Two-electron density-matrix bounds for H₃NCl⁺, (8e, 8o)

The model geometry is C3v, with these bond lengths in Å: N–Cl 1.74; each N–H 1.03. Angle: H1–N–H2 109°. H is the Coulomb Hamiltonian of 8 electrons in the 8 natural orbitals of a ¹A′ CASSCF/cc-pVDZ solution, with 9 inner orbitals (7 a′, 2 a″) kept full. This finite model is defined by its integrals in double precision, and its lower bounds say nothing about the continuum.

Orbitals (Cs labels; main atomic weights):
1 (a′): σ(N–H); N 2s 59%, H 1s 33%
2 (a′): σ(N–H1); N 2p 66%, H1 1s 22%
3 (a″): σ(N–H2, N–H3); N 2p 66%, H2/H3 1s 32%
4 (a′): σ(N–Cl); N 2p 51%, Cl 3p 41%
5 (a′): σ*(N–Cl); Cl 3p 50%, N 2p 30%, non-valence 10%
6 (a′): σ*(N–H1); H1 1s 40%, N 2p 27%, non-valence 13%
7 (a″): σ*(N–H2, N–H3); H2/H3 1s 59%, N 2p 27%, non-valence 13%
8 (a′): σ*(N–H); H 1s 57%, N 2s 27%, non-valence 11%

The determinant Φ with occupations |22220000⟩ lies at −515.3903 hartree. E is H's lowest singlet eigenvalue, in millihartree (mEh) from there, and −E will be called the correlation energy. How closely does each positivity condition bound E, and what does it forbid?

Energy bounds are rounded outwards (lower ones down, upper ones up). The gaps and percentages that follow come from the printed numbers, and are rounded down where marked ≥.

⟨H⟩ is linear in the one- and two-electron density matrices (the moments), so its minimum under conditions that every state obeys is a lower bound, here certified in interval arithmetic. The minimizing moments are called the optimum. With annihilators a, occupations n = a†a and their total N, ⟨B†B⟩ ≥ 0 for any linear combination B of monomials aa (D), a†a† (Q) or a†a (G). For aaa (T1) or a†aa (T2), the three-electron terms cancel in ⟨B†B + BB†⟩ ≥ 0. The moments are spin-invariant, and obey the sum rules ⟨X(N − 8)⟩ = ⟨XS_z⟩ = 0 for X = 1 or a†a. So the 8 electrons form 10 singlet and 18 triplet pairs, as do the 8 holes. The 616 distinct moments fill blocks of these sizes.
operators | A′ | A″
D, Q, spin 0 | 24 | 12
D, Q, spin 1 | 16 | 12
G, spin 0 | 40 | 24
G, spin 1 | 40 | 24
T1, spin 1/2 | 94 | 74
T1, spin 3/2 | 26 | 30
T2, spin 1/2 | 288 | 224
T2, spin 3/2 | 120 | 104

H couples Φ by V = 179 mEh to a function with occupations |22202000⟩ that lies Δ = 1353 above it, so those two alone reach about Δ/2 − √(V² + Δ²/4) = −23. Full CI (924 ¹A′ functions) gives a state Ψ with the leading weights |22220000⟩ 0.952, |22202000⟩ 0.012, |11220101⟩ 0.0040, |12120011⟩ 0.0040, |20220200⟩ 0.0040, |22020020⟩ 0.0040 and occupations 1.984, 1.977, 1.977, 1.964, 0.036, 0.022, 0.022, 0.018. Ψ proves E ≤ −115.057 and is numerically exact, so a lower bound's gap to that is its own slack. Among cheaper upper bounds, CISD (87 functions) gives −109.4, CISDT (299 functions) gives −109.7 and CISDTQ (625 functions) gives −114.914.

In the ladder, Pauli caps each spin orbital at one electron. An eigenvalue is the least value of a condition's mean square over B with coefficients of norm 1, and the last column has those below −10⁻⁵ of the next two conditions, at each optimum.
conditions | E ≥ | gap | gap over −E | seconds | eigenvalues
D | −3762 | 3646.943 | 3170% | 0.4 | Q −1.9, G −5.8
D+Pauli | −2275 | 2159.943 | 1877% | 0.4 | Q −1.0, G −3.4
DQ | −774 | 658.943 | 573% | 0.4 | G −1.5, T1 −0.23
DG | −132.52 | 17.463 | 15% | 0.6 | Q −0.028, T1 −0.027
DQG | −128.83 | 13.773 | 12% | 0.7 | T1 −0.0079, T2 −0.013
DQG+T1 | −118.92 | 3.863 | 3.4% | 1.5 | T2 −0.0018
DQG+T2 | −115.433 | 0.376 | 0.33% | 9.0 | –
DQG+T1+T2 | −115.433 | 0.376 | 0.33% | 10 | –

D alone lets orbital 1 [σ(N–H)] hold 3.64 electrons, and Pauli closes 41% of the D gap.

The D+Pauli optimum violates Q, for example on orbitals 2 [σ(N–H1)] and 3 [σ(N–H2, N–H3)]. Take B₁ = a†₃↑a†₃↓ and B₂ = a†₂↑a†₂↓.
rounded mean of | Ψ | D+Pauli
B₁†B₁ = (1−n₃↑)(1−n₃↓) = 1 − n₃↑ − n₃↓ + n₃↑n₃↓ | 0.005 | 1.266
B₂†B₂ = (1−n₂↑)(1−n₂↓) = 1 − n₂↑ − n₂↓ + n₂↑n₂↓ | 0.005 | 1.266
B₁†B₂ = a₃↓a₃↑a†₂↑a†₂↓ = a†₂↑a†₂↓a₃↓a₃↑ | 0.002 | 2.251
In the last column the cross term's size exceeds the Cauchy–Schwarz limit √(1.266×1.266) = 1.266. For B = B₁ − B₂, ⟨B†B⟩ = 1.266 + 1.266 − 2×2.251 = −1.970, against 0.006 in Ψ. In all, Q closes 69% of the D+Pauli gap. Imposing this 2×2 block alone gives E ≥ −2264, or 0.7% of the gain from Q. All of Q on these 2 orbitals gives E ≥ −2245, or 2.0% of that gain.

The DQ optimum violates G, for example on orbitals 1 [σ(N–H)] and 3 [σ(N–H2, N–H3)]. Take B₁ = a†₁↑a₃↑ and B₂ = a†₃↓a₁↓.
rounded mean of | Ψ | DQ
B₁†B₁ = (1−n₁↑)n₃↑ = n₃↑ − n₁↑n₃↑ | 0.008 | −0.003
B₂†B₂ = n₁↓(1−n₃↓) = n₁↓ − n₁↓n₃↓ | 0.011 | −0.003
B₁†B₂ = a†₃↑a₁↑a†₃↓a₁↓ = a†₃↑a†₃↓a₁↓a₁↑ | 0.002 | −0.054
The last column's −0.003 for B₁ is already impossible, and the cross term makes it worse. For B = B₁ + B₂, ⟨B†B⟩ = −0.003 − 0.003 − 2×0.054 = −0.114, against 0.023 in Ψ. In all, G closes 98% of the DQ gap. Imposing this 2×2 block alone gives E ≥ −770, or 0.6% of the gain from G. All of G on these 2 orbitals gives E ≥ −769, or 0.8% of that gain.

The DG optimum violates Q, for example on orbitals 2 [σ(N–H1)], 4 [σ(N–Cl)] and 5 [σ*(N–Cl)]. Take B₁ = a†₅↑a†₅↓, B₂ = a†₄↑a†₄↓ and B₃ = a†₂↑a†₂↓.
rounded mean of | Ψ | DG
B₁†B₁ = (1−n₅↑)(1−n₅↓) = 1 − n₅↑ − n₅↓ + n₅↑n₅↓ | 0.9775 | 0.9774
B₂†B₂ = (1−n₄↑)(1−n₄↓) = 1 − n₄↑ − n₄↓ + n₄↑n₄↓ | 0.0131 | 0.0151
B₃†B₃ = (1−n₂↑)(1−n₂↓) = 1 − n₂↑ − n₂↓ + n₂↑n₂↓ | 0.0054 | 0.0055
B₁†B₂ = a₅↓a₅↑a†₄↑a†₄↓ = a†₄↑a†₄↓a₅↓a₅↑ | −0.1121 | −0.1245
B₁†B₃ = a₅↓a₅↑a†₂↑a†₂↓ = a†₂↑a†₂↓a₅↓a₅↑ | −0.0068 | −0.0171
B₂†B₃ = a₄↓a₄↑a†₂↑a†₂↓ = a†₂↑a†₂↓a₄↓a₄↑ | 0.0014 | −0.0064
For B = B₁ + 5B₂ + 4B₃, the last column gives ⟨B†B⟩ = 0.9774 + 25×0.0151 + 16×0.0055 − 10×0.1245 − 8×0.0171 − 40×0.0064 = −0.1949, against 0.2720 in Ψ. In all, Q closes 21% of the DG gap. Imposing this 3×3 block alone gives E ≥ −132.28, or 6.5% of the gain from Q. All of Q on these 3 orbitals gives E ≥ −132.27, or 6.8% of that gain.

The DQG optimum violates T1, for example on orbitals 1 [σ(N–H)], 4 [σ(N–Cl)], 5 [σ*(N–Cl)] and 8 [σ*(N–H)]. Take B₁ = a₄↑a₁↓a₁↑ and B₂ = a₈↓a₅↑a₄↑ (braces are anticommutators).
rounded mean of | Ψ | DQG
{B₁†, B₁} = n₁↑n₁↓n₄↑ + (1−n₁↑)(1−n₁↓)(1−n₄↑) = 1 − n₁↑ − n₁↓ − n₄↑ + n₁↑n₁↓ + n₁↑n₄↑ + n₁↓n₄↑ | 0.9700 | 0.9778
{B₂†, B₂} = n₄↑n₅↑n₈↓ + (1−n₄↑)(1−n₅↑)(1−n₈↓) | 0.0009 | −0.0002
{B₁†, B₂} = [n₄↑ + (1−n₄↑)]a†₁↑a†₁↓a₈↓a₅↑ = a†₁↑a†₁↓a₈↓a₅↑ | 0.0039 | 0.0385
The last column's −0.0002 for B₂ is already impossible, and the cross term makes it worse. For B = B₁ − 16B₂, ⟨B†B + BB†⟩ = 0.9778 − 256×0.0002 − 32×0.0385 = −0.3054, against 1.0756 in Ψ. In all, T1 closes 72% of the DQG gap. Imposing this 2×2 block alone gives E ≥ −128.65, or 1.8% of the gain from T1. All of T1 on these 4 orbitals gives E ≥ −126.86, or 20% of that gain.

The DQG optimum violates T2, for example on orbitals 1 [σ(N–H)], 4 [σ(N–Cl)], 5 [σ*(N–Cl)] and 8 [σ*(N–H)]. Take B₁ = a†₁↓a₈↓a₅↑ and B₂ = a†₈↑a₅↑a₄↑.
rounded mean of | Ψ | DQG
{B₁†, B₁} = (1−n₁↓)n₅↑n₈↓ + n₁↓(1−n₅↑)(1−n₈↓) = n₁↓ − n₁↓n₅↑ − n₁↓n₈↓ + n₅↑n₈↓ | 0.9727 | 0.9806
{B₂†, B₂} = n₄↑n₅↑(1−n₈↑) + (1−n₄↑)(1−n₅↑)n₈↑ | 0.0016 | 0.0000
{B₁†, B₂} = [n₅↑ + (1−n₅↑)]a†₈↑a†₈↓a₄↑a₁↓ = a†₈↑a†₈↓a₄↑a₁↓ | 0.0146 | 0.0383
In the last column B₂ has a mean square of about zero, which by Cauchy–Schwarz leaves no room for such a cross term. For B = B₁ − 16B₂, ⟨B†B + BB†⟩ = 0.9806 + 256×0.0000 − 32×0.0383 = −0.2450, against 0.9151 in Ψ. In all, T2 closes 97% of the DQG gap. Imposing this 2×2 block alone gives E ≥ −128.65, or 1.3% of the gain from T2. All of T2 on these 4 orbitals gives E ≥ −125.46, or 25% of that gain.

The DQG+T1 optimum violates T2, for example on orbitals 2 [σ(N–H1)], 5 [σ*(N–Cl)], 6 [σ*(N–H1)], 7 [σ*(N–H2, N–H3)] and 8 [σ*(N–H)]. Take B₁ = a†₇↓a₇↑a₆↑, B₂ = a†₅↓a₆↑a₅↑, B₃ = a†₈↓a₈↑a₆↑ and B₄ = a†₂↓a₆↑a₂↑.
rounded mean of | Ψ | DQG+T1
{B₁†, B₁} = n₆↑n₇↑(1−n₇↓) + (1−n₆↑)(1−n₇↑)n₇↓ = n₇↓ + n₆↑n₇↑ − n₆↑n₇↓ − n₇↑n₇↓ | 0.00499 | 0.00462
{B₂†, B₂} = n₅↑(1−n₅↓)n₆↑ + (1−n₅↑)n₅↓(1−n₆↑) | 0.00367 | 0.00356
{B₃†, B₃} = n₆↑n₈↑(1−n₈↓) + (1−n₆↑)(1−n₈↑)n₈↓ | 0.00385 | 0.00304
{B₄†, B₄} = n₂↑(1−n₂↓)n₆↑ + (1−n₂↑)n₂↓(1−n₆↑) | 0.00242 | 0.00226
{B₁†, B₂} = −[n₆↑ + (1−n₆↑)]a†₅↓a†₇↑a₇↓a₅↑ = −a†₅↓a†₇↑a₇↓a₅↑ | 0.00093 | 0.00128
{B₁†, B₃} = [n₆↑ + (1−n₆↑)]a†₇↑a†₈↓a₈↑a₇↓ = a†₇↑a†₈↓a₈↑a₇↓ | −0.00203 | −0.00207
{B₁†, B₄} = −[n₆↑ + (1−n₆↑)]a†₂↓a†₇↑a₇↓a₂↑ = −a†₂↓a†₇↑a₇↓a₂↑ | −0.00066 | −0.00085
{B₂†, B₃} = −[n₆↑ + (1−n₆↑)]a†₅↑a†₈↓a₈↑a₅↓ = −a†₅↑a†₈↓a₈↑a₅↓ | 0.00058 | 0.00097
{B₂†, B₄} = [n₆↑ + (1−n₆↑)]a†₂↓a†₅↑a₅↓a₂↑ = a†₂↓a†₅↑a₅↓a₂↑ | 0.00054 | 0.00084
{B₃†, B₄} = −[n₆↑ + (1−n₆↑)]a†₂↓a†₈↑a₈↓a₂↑ = −a†₂↓a†₈↑a₈↓a₂↑ | −0.00068 | −0.00107
For B = B₁ − B₂ + B₃ + B₄, the last column gives ⟨B†B + BB†⟩ = 0.00462 + 0.00356 + 0.00304 + 0.00226 − 2×0.00128 − 2×0.00207 − 2×0.00085 − 2×0.00097 − 2×0.00084 − 2×0.00107 = −0.00068, against 0.00409 in Ψ. In all, T2 closes 90% of the DQG+T1 gap. Imposing this 4×4 block alone gives E ≥ −118.90, or 0.6% of the gain from T2. All of T2 on these 5 orbitals gives E ≥ −118.90, or 0.6% of that gain.

The optima's moments, here and above, are uncertified. In this selection, n with no arrow counts both spins, and S is an orbital's spin.
rounded mean of | Ψ | DQG+T1+T2 | DQG+T1 | DQG | DQ
n₁ | 1.984 | 1.984 | 1.984 | 1.978 | 1.817
n₂, n₃ | 1.977 | 1.976 | 1.974 | 1.974 | 1.818
n₄ | 1.964 | 1.964 | 1.962 | 1.960 | 1.816
n₅ | 0.036 | 0.036 | 0.038 | 0.040 | 0.184
n₆, n₇ | 0.022 | 0.022 | 0.023 | 0.026 | 0.182
n₈ | 0.018 | 0.019 | 0.020 | 0.022 | 0.183
a†₅↑a†₅↓a₄↓a₄↑ | −0.112 | −0.112 | −0.115 | −0.123 | −0.252
a†₆↑a†₆↓a₂↓a₂↑ | −0.064 | −0.065 | −0.068 | −0.068 | −0.314
a†₈↑a†₈↓a₁↓a₁↑ | −0.038 | −0.038 | −0.037 | −0.023 | −0.303
S₂·S₆ | −0.006 | −0.006 | −0.006 | −0.005 | −0.001
S₄·S₅ | −0.005 | −0.005 | −0.005 | −0.005 | −0.003

So −115.433 ≤ E ≤ −115.057. CISD provably holds at least 109.4/128.83 ≥ 84.9% of the correlation energy by DQG, and 109.4/115.433 ≥ 94.7% by DQG+T1+T2.